Testing seven moments of three qubits

X, Y, Z are Pauli matrices. Does any state have these means?
  (a) ⟨X₁⟩ = 0.5, ⟨Z₂⟩ = 0, ⟨X₁Z₂⟩ = −0.3, ⟨X₂X₃⟩ = −0.1, ⟨Y₁Y₂⟩ = −0.3, ⟨X₁X₂X₃⟩ = −0.9, ⟨Z₁Z₂X₃⟩ = −0.6
  (b) ⟨X₁⟩ = −0.2, ⟨Z₂⟩ = 0.2, ⟨X₁Z₂⟩ = 0.8, ⟨X₂X₃⟩ = 0, ⟨Y₁Y₂⟩ = 0.8, ⟨X₁X₂X₃⟩ = 0, ⟨Z₁Z₂X₃⟩ = 0.2
  (c) ⟨X₁⟩ = −0.5, ⟨Z₂⟩ = 0.7, ⟨X₁Z₂⟩ = −0.7, ⟨X₂X₃⟩ = −0.3, ⟨Y₁Y₂⟩ = −0.8, ⟨X₁X₂X₃⟩ = −0.3, ⟨Z₁Z₂X₃⟩ = −0.6
  (d) ⟨X₁⟩ = 0.1, ⟨Z₂⟩ = 0.8, ⟨X₁Z₂⟩ = 0.5, ⟨X₂X₃⟩ = −0.5, ⟨Y₁Y₂⟩ = −0.5, ⟨X₁X₂X₃⟩ = 0.1, ⟨Z₁Z₂X₃⟩ = 0.2

(a) For A = x₁·X₂ + x₂·X₁X₂ + x₃·Z₁Z₂ + x₄·iX₁Y₂ + x₅·X₃ with real x, every state has ⟨A†A⟩ = xᵀMx ≥ 0. Here Mᵢⱼ is the real part of ⟨Oᵢ†Oⱼ⟩, for the operators O in A:
  M₁₁ = 1; M₁₂ = ⟨X₁⟩; M₁₃ = 0; M₁₄ = −⟨X₁Z₂⟩; M₁₅ = ⟨X₂X₃⟩
  M₂₂ = 1; M₂₃ = −⟨Y₁Y₂⟩; M₂₄ = −⟨Z₂⟩; M₂₅ = ⟨X₁X₂X₃⟩
  M₃₃ = 1; M₃₄ = 0; M₃₅ = ⟨Z₁Z₂X₃⟩
  M₄₄ = 1; M₄₅ = 0
  M₅₅ = 1
With the given numbers, M = [[1, 0.5, 0, 0.3, −0.1], [0.5, 1, 0.3, 0, −0.9], [0, 0.3, 1, 0, −0.6], [0.3, 0, 0, 1, 0], [−0.1, −0.9, −0.6, 0, 1]]. No principal 2 × 2 minor is negative. Completing squares,
  10xᵀMx = (1/10)(3x₁ + 10x₄)² + (1/10)(3x₂ + 10x₃ − 6x₅)² + (1/160)(−5x₁ − 36x₂ + 32x₅)² + (1/64)(31x₁ + 8x₂)² − (1943/320)x₁².

The squared forms are independent, so a negative coefficient makes xᵀMx negative for some x, and no state has these means. For example, A = X₂ − 3X₁X₂ − Z₁Z₂ − 3X₃ demands 20 − 6⟨X₁⟩ − 6⟨X₂X₃⟩ − 6⟨Y₁Y₂⟩ + 18⟨X₁X₂X₃⟩ + 6⟨Z₁Z₂X₃⟩ ≥ 0, but 20 − 6·0.5 − 6·(−0.1) − 6·(−0.3) + 18·(−0.9) + 6·(−0.6) = −0.4.

(b) With the given numbers, M = [[1, −0.2, 0, −0.8, 0], [−0.2, 1, −0.8, −0.2, 0], [0, −0.8, 1, 0, 0.2], [−0.8, −0.2, 0, 1, 0], [0, 0, 0.2, 0, 1]]. Completing squares,
  5xᵀMx = (1/5)(x₃ + 5x₅)² + (2/15)(−5x₂ + 6x₃)² + (1/5)(5x₁ − x₂ − 4x₄)² + (9/5)(−x₂ + x₄)² − (1/3)x₂².

No state has these means: A = 3X₂ + 3X₁X₂ + 2Z₁Z₂ + 3iX₁Y₂ demands 31 + 18⟨X₁⟩ − 18⟨X₁Z₂⟩ − 12⟨Y₁Y₂⟩ − 18⟨Z₂⟩ ≥ 0, but 31 + 18·(−0.2) − 18·0.8 − 12·0.8 − 18·0.2 = −0.2.

(c) With the given numbers, M = [[1, −0.5, 0, 0.7, −0.3], [−0.5, 1, 0.8, −0.7, −0.3], [0, 0.8, 1, 0, −0.6], [0.7, −0.7, 0, 1, 0], [−0.3, −0.3, −0.6, 0, 1]]. Completing squares,
  10xᵀMx = (2/5)(4x₂ + 5x₃ − 3x₅)² + (1/10)(7x₁ − 7x₂ + 10x₄)² + (1/160)(−15x₁ + 9x₂ + 32x₅)² + (1/94560)(591x₁ + 119x₂)² − (1156/591)x₂².

No state has these means: A = 2X₁X₂ − 2Z₁Z₂ + iX₁Y₂ demands 9 + 8⟨Y₁Y₂⟩ − 4⟨Z₂⟩ ≥ 0, but 9 + 8·(−0.8) − 4·0.7 = −0.2.

(d) With the given numbers, M = [[1, 0.1, 0, −0.5, −0.5], [0.1, 1, 0.5, −0.8, 0.1], [0, 0.5, 1, 0, 0.2], [−0.5, −0.8, 0, 1, 0], [−0.5, 0.1, 0.2, 0, 1]]. Completing squares,
  10xᵀMx = (1/10)(5x₂ + 10x₃ + 2x₅)² + (1/240)(−25x₁ + 48x₅)² + (1/10)(−5x₁ − 8x₂ + 10x₄)² + (1/110)(−30x₁ + 11x₂)² − (1735/528)x₁².

No state has these means: A = 2X₂ + 3X₁X₂ − 2Z₁Z₂ + 3iX₁Y₂ + X₃ demands 27 + 12⟨X₁⟩ − 12⟨X₁Z₂⟩ + 4⟨X₂X₃⟩ + 12⟨Y₁Y₂⟩ − 18⟨Z₂⟩ + 6⟨X₁X₂X₃⟩ − 4⟨Z₁Z₂X₃⟩ ≥ 0, but 27 + 12·0.1 − 12·0.5 + 4·(−0.5) + 12·(−0.5) − 18·0.8 + 6·0.1 − 4·0.2 = −0.4.